The ground-state spin of Cr₁₆ as a closed ladder of 8 rungs with crossed diagonals

All 16 sites are Cr³⁺ (s = 3/2). H = Σ J Sᵢ·Sⱼ over 40 bonds (model values, cm⁻¹):
J = 20 on 1–2, 1–8, 2–3, 3–4, 4–5, 5–6, 6–7, 7–8, 9–10, 9–16, 10–11, 11–12, 12–13, 13–14, 14–15, 15–16
J = 8 on 1–9, 1–10, 1–16, 2–9, 2–10, 2–11, 3–10, 3–11, 3–12, 4–11, 4–12, 4–13, 5–12, 5–13, 5–14, 6–13, 6–14, 6–15, 7–14, 7–15, 7–16, 8–9, 8–15, 8–16
Without diagonalizing, which total spin from 0 to 24 has the least energy E(S)? M is the total Sᶻ.

Bounds are rounded outwards (lower ones down, upper ones up). Differences and the percentage come from the printed bounds.

Lieb–Mattis fails on the loop 1–2–9–1, with its 3 antiferromagnetic bonds. A best collinear state turns 2, 4, 6, 8, 10, 12, 14, 16 down and frustrates 1–9, 2–10, 3–11, 4–12, 5–13, 6–14, 7–15, 8–16, for an energy −1152 + 2×144 = −864 and |M| = 0.

S(A) sums the spins on the sites A, and a ⊗ b → c gives the sizes of two spins and of their sum. In a coupled state Sᵢ acts as gᵢS(A) (projection theorem), with g = 1 at first. Joining A to B adds the energy K times the product S(A)·S(B), where K = Σ J gᵢgⱼ over the bonds between them:
  Align S(1,9) to 3: g = 1/2, inner bonds 8×2.25 = 18.
  Align S(2,10) to 3: g = 1/2, inner bonds 8×2.25 = 18.
  Align S(3,5,11,13) to 6: g = 1/4, inner bonds 2×8×2.25 = 36.
  Align S(4,12) to 3: g = 1/2, inner bonds 8×2.25 = 18.
  Align S(6,8,14,16) to 6: g = 1/4, inner bonds 2×8×2.25 = 36.
  Align S(7,15) to 3: g = 1/2, inner bonds 8×2.25 = 18.
  S(3,5,11,13) with S(4,12), 6 ⊗ 3 → 3: product (12 − 42 − 12)/2 = −21, K = 4×20×(1/4)×(1/2) + 4×8×(1/4)×(1/2) = 14, energy −294; g scales by (42 − 21)/12 = 7/4 and −3/4.
  S(6,8,14,16) with S(7,15), 6 ⊗ 3 → 3: product (12 − 42 − 12)/2 = −21, K = 4×20×(1/4)×(1/2) + 4×8×(1/4)×(1/2) = 14, energy −294; g scales by (42 − 21)/12 = 7/4 and −3/4.
  S(1,9) with S(3,4,5,11,12,13), 3 ⊗ 3 → 6: product (42 − 12 − 12)/2 = 9, K = 0, energy 0; g scales by 1/2 and 1/2.
  S(1,3,4,5,9,11,12,13) with S(6,7,8,14,15,16), 6 ⊗ 3 → 3: product (12 − 42 − 12)/2 = −21, K = 2×20×(1/4)×(7/16) + 2×8×(1/4)×(7/16) + 2×20×(7/32)×(7/16) + 2×8×(7/32)×(7/16) = 735/64, energy −15435/64; g scales by (42 − 21)/12 = 7/4 and −3/4.
  S(1,3…9,11…16) with S(2,10), 3 ⊗ 3 → 0: product (0 − 12 − 12)/2 = −12, K = 2×20×(7/16)×(1/2) + 2×8×(7/16)×(1/2) + 2×20×(49/128)×(1/2) + 2×8×(49/128)×(1/2) = 735/32, energy −275.625.
So min E ≤ 4×18 + 2×36 − 2×294 − 15435/64 − 275.625 = −61491/64, with S = 0. A matrix-product state certifies E(0) ≤ −1026.8. Any sector with a lower bound above that is out.

Split H − 56M into solvable pieces and their symmetry images, whose minima add up to a lower bound. M′ is a piece's own M:
  12 S₁·S₂ − 12M′ is least at 3/2 ⊗ 3/2 → 0: 12×(−3.75) − 12×0 = −45 [16 images]
  2 S(1,2,9,10)² − 8M′ is least at spin 1: 2×2 − 8×1 = −4 [8 images]
  2 S(1,9)·S(2,16) − 4M′ is least at 3 ⊗ 3 → 1: 2×(−11) − 4×1 = −26 [16 images]
Bonds in several pieces get their full J: 12 + 4 + 2×2 = 20 on 1–2; 2×4 = 8 on 1–9; 4 + 2×2 = 8 on 1–10 (and bonds equivalent by symmetry). The pieces' fields total 2×12 + 2×8 + 4×4 = 56 on every site. Subtract the squares' s(s+1) terms, 240. The sum is −16×45 − 8×4 − 16×26 − 240 = −1408, so at M = S, E(S) ≥ −1408 + 56S. That reaches −1026.8 at S ≈ 6.81, and excludes S ≥ 7.

A moment bound minimizes ⟨H⟩ requiring only ⟨O†O⟩ ≥ 0 for spin polynomials O of a given degree (at degree 3, scalars and vectors on connected sites), and that S² acts as S(S+1) in the moments used. Optimality adds two facts about a sector's lowest state: ⟨[H, Sᵢ·Sⱼ×Sₖ]⟩ = 0, and ⟨[O, [H, O]]⟩ ≥ 0 for O = Σ c Sᵢ·Sⱼ. Certified bounds on E(S) (costs are for S = 0), with a dash where one wasn't run:
S | multiplets | degree 1 (9 moments, <0.1 s) ≥ | degree 2 (296, 0.5 s) ≥ | + optimality (296, 0.6 s) ≥ | + degree 3 (2302, 16 s) ≥ | trial ≤
0 | 8,976,188 | −1440.1 | −1031.7 | −1030.6 | −1027.4 | −1026.8
1 | 2.6×10⁷ | −1433.1 | −1024.5 | −1023.4 | −1020.1 | −1019.1
2 | 3.9×10⁷ | −1419.1 | −1009.9 | – | – | –
3 | 4.8×10⁷ | −1398.1 | −988.1 | – | – | –
4 | 5.1×10⁷ | −1370.1 | −958.9 | – | – | –
5 | 4.9×10⁷ | −1335.1 | −922.3 | – | – | –
6 | 4.3×10⁷ | −1293.1 | −878.2 | – | – | –
The spins not listed are already excluded.

Degree 1 removes none; degree 2 removes S = 1 to 6. E(0) is enclosed to 0.6 cm⁻¹ (0.058% of 1026.8). So the ground state has S = 0, as the collinear state suggests. The lowest level of another spin lies between −1020.1 + 1026.8 = 6.7 and −1019.1 + 1027.4 = 8.3 cm⁻¹ higher.

Uncertified, symmetrized ⟨Sᵢ·Sⱼ⟩ at S = 0 in the last relaxation (trial state in brackets), for one bond of each symmetry class: −2.76 (−2.76) on 1–2, 2.05 (2.05) on 1–9, −2.15 (−2.15) on 1–10.